Closed-form bounds for a benzenoid C₂₈H₁₆ hydrocarbon of seven rings in the Hubbard model

The molecule is C₂₈H₁₆, with the SMILES c1ccc2cc3c(cc2c1)cc1c2cccc4cccc(c5cccc3c51)c42. Its 28 carbons, numbered in that order, have one π orbital each, and the 34 bonds are 1–2–…–10, 11–12–…–27, 1–10, 4–9, 6–26, 7–11, 12–27, 13–28, 17–28, 21–28 and 22–27. The Hamiltonian is H = −t Σ hᵢⱼ + U Σ nᵢ↑nᵢ↓, where hᵢⱼ = Σσ (c†ᵢσ cⱼσ + h.c.) hops along a bond. Here t = 1 and U = 4, so energies are in units of t.

We bracket E₀, the lowest energy of this finite lattice model with 28 π electrons, from the bond graph and its spectrum. Working figures are rounded, while bounds come from interval arithmetic.

Bounds are rounded outwards (lower ones down, upper ones up), and working figures to the nearest. Gaps and percentages come from the printed bounds.

The graph is bipartite, with the 14 atoms 1, 3, 5, 7, 9, 12, 14, 16, 18, 20, 22, 24, 26 and 28 on one sublattice and 14 on the other, so by Lieb's theorem the ground state has spin 0. Its adjacency matrix A has no zero eigenvalues, and the eigenvalues are ±x, where y = x² solves y¹⁴ − 34y¹³ + 509y¹² − … + 441 = 0. So x = 2.62391, 2.37704, 2.13313, 1.89920, 1.70074, 1.59214, 1.34676, 1.29098, 1 (four times), 0.54191 and 0.32575. Dropping the repulsion gives E₀ ≥ −2Σx ≥ −39.664.

At half filling the repulsion equals 2Σ(nᵢ − 1)². Shared equally among each atom's bonds, it leaves 34 dimers, whose lowest states are singlets at w/2 − √(w²/4 + 4), with w the mean of 4/degree over the two ends.

degrees | bonds | w | energy ≥
2 and 2 | 9 | 2 | −1.2361
2 and 3 | 14 | 5/3 | −1.3334
3 and 3 | 11 | 4/3 | −1.4416

These add up to −45.6501, worse than dropping the repulsion. Give each atom all of its repulsion and half of each hop. Its d neighbours act as one orbital with hopping √d/2, so that star's lowest energy is 1 − √(1 + d). With 16 of degree 2 and 12 of degree 3, E₀ ≥ −16×0.7321 − 12×1.0000 = −23.7136.

Langer and Mattis's bound splits H − 28 by spin, into two copies of Tσ + Σsᵢ(nᵢσ − ½), where Tσ is one spin's hopping and sᵢ = 2nᵢ,−σ − 1 = ±1 is conserved. With s the diagonal matrix of those signs, each is at least −½tr√(A² + 1 − (As + sA)). Changing sign on one sublattice reverses only the last term, so by concavity it can be dropped:
E₀ ≥ 28 − tr√(A² + 1) ≈ 28 − 2(2.80801 + 2.57882 + 2.35590 + 2.14638 + 1.97295 + 1.88014 + 1.67743 + 1.63298 + 4×1.41421 + 1.13739 + 1.05172) = −21.79712, and the certified bound is E₀ ≥ −21.798.

For upper bounds, let the two spins fill the negative levels of −A with opposite staggered potentials ±Δ. At Δ = 1.5, with ω = √(x² + Δ²), each eigenvalue ±x contributes −x²/ω to the hopping energy and Δ/ω to the total staggered moment.

x | eigenvalues | ω | x²/ω | Δ/ω
2.62391 | 2 | 3.0224 | 2.2780 | 0.4963
2.37704 | 2 | 2.8108 | 2.0102 | 0.5337
2.13313 | 2 | 2.6077 | 1.7449 | 0.5752
1.89920 | 2 | 2.4201 | 1.4904 | 0.6198
1.70074 | 2 | 2.2677 | 1.2755 | 0.6615
1.59214 | 2 | 2.1874 | 1.1589 | 0.6857
1.34676 | 2 | 2.0159 | 0.8997 | 0.7441
1.29098 | 2 | 1.9790 | 0.8422 | 0.7580
1.00000 | 8 | 1.8028 | 0.5547 | 0.8320
0.54191 | 2 | 1.5949 | 0.1841 | 0.9405
0.32575 | 2 | 1.5350 | 0.0691 | 0.9772

The hopping energy is −28.3436, and the moment per atom is m = 0.73714. Each atom's double occupancy is (1 − mᵢ²)/4, and uneven moments only lower the total, so this spin-density wave's repulsion is at most 28(1 − m²) ≈ 12.7855, and E₀ ≤ −15.558. A self-consistent unrestricted determinant reaches −15.605, with |n↑ − n↓| = 0.78 (8), 0.77 (3, 5, 10, 11, 14, 16, 18, 20, 23, 25), 0.76 (1, 2, 15, 19, 24), 0.68 (6, 12, 13, 21, 22, 26) and 0.67 (4, 7, 9, 17, 27, 28) on the atoms in brackets.

The free determinant Φ can also be mixed with Σ(nᵢ↑ − ½)(nᵢ↓ − ½)Φ. Φ's bond orders pᵢⱼ = (sign A)ᵢⱼ run from 0.412 on 21–22 to 0.731 on 1–10. Before rounding, they have Σp⁴ = 4.552 over all pairs and Σp³ = 7.173 over bonds. By Wick's theorem the new state has norm² v = (28 + 2×4.552)/16 = 2.319, and lies (39.663 + 2×7.173)/(4v) = 5.822 above Φ. This two-state mixture has about −11.663 + 2.911 − √(2.911² + 16v), and gives E₀ ≤ −15.503.

A product of singlets puts the six-electron ground state on the hexagons {1, 2, 3, 4, 9, 10}, {13, 14, 15, 16, 17, 28} and {22, 23, 24, 25, 26, 27} (at most −3.6687 each) and the two-electron one on 5–6, 7–8, 11–12, 18–19 and 20–21 (2 − √8 = −0.8284 each). The other 11 bonds average to zero, so E₀ ≤ −15.148.

With the unrestricted determinant, −21.798 ≤ E₀ ≤ −15.605, a gap of 40% of that state's binding energy from separate atoms. The ground state is also a trial state at any other U′, with energy E₀ + (U′ − 4)D, where D = Σ⟨nᵢ↑nᵢ↓⟩. Langer and Mattis's bound is −36.371 at U′ = 0.5 and −9.969 at U′ = 12.5, so (−9.969 + 15.605)/8.5 ≤ D ≤ (−15.605 + 36.371)/3.5. The mean double occupancy D/28 therefore lies between 0.023 and 0.212.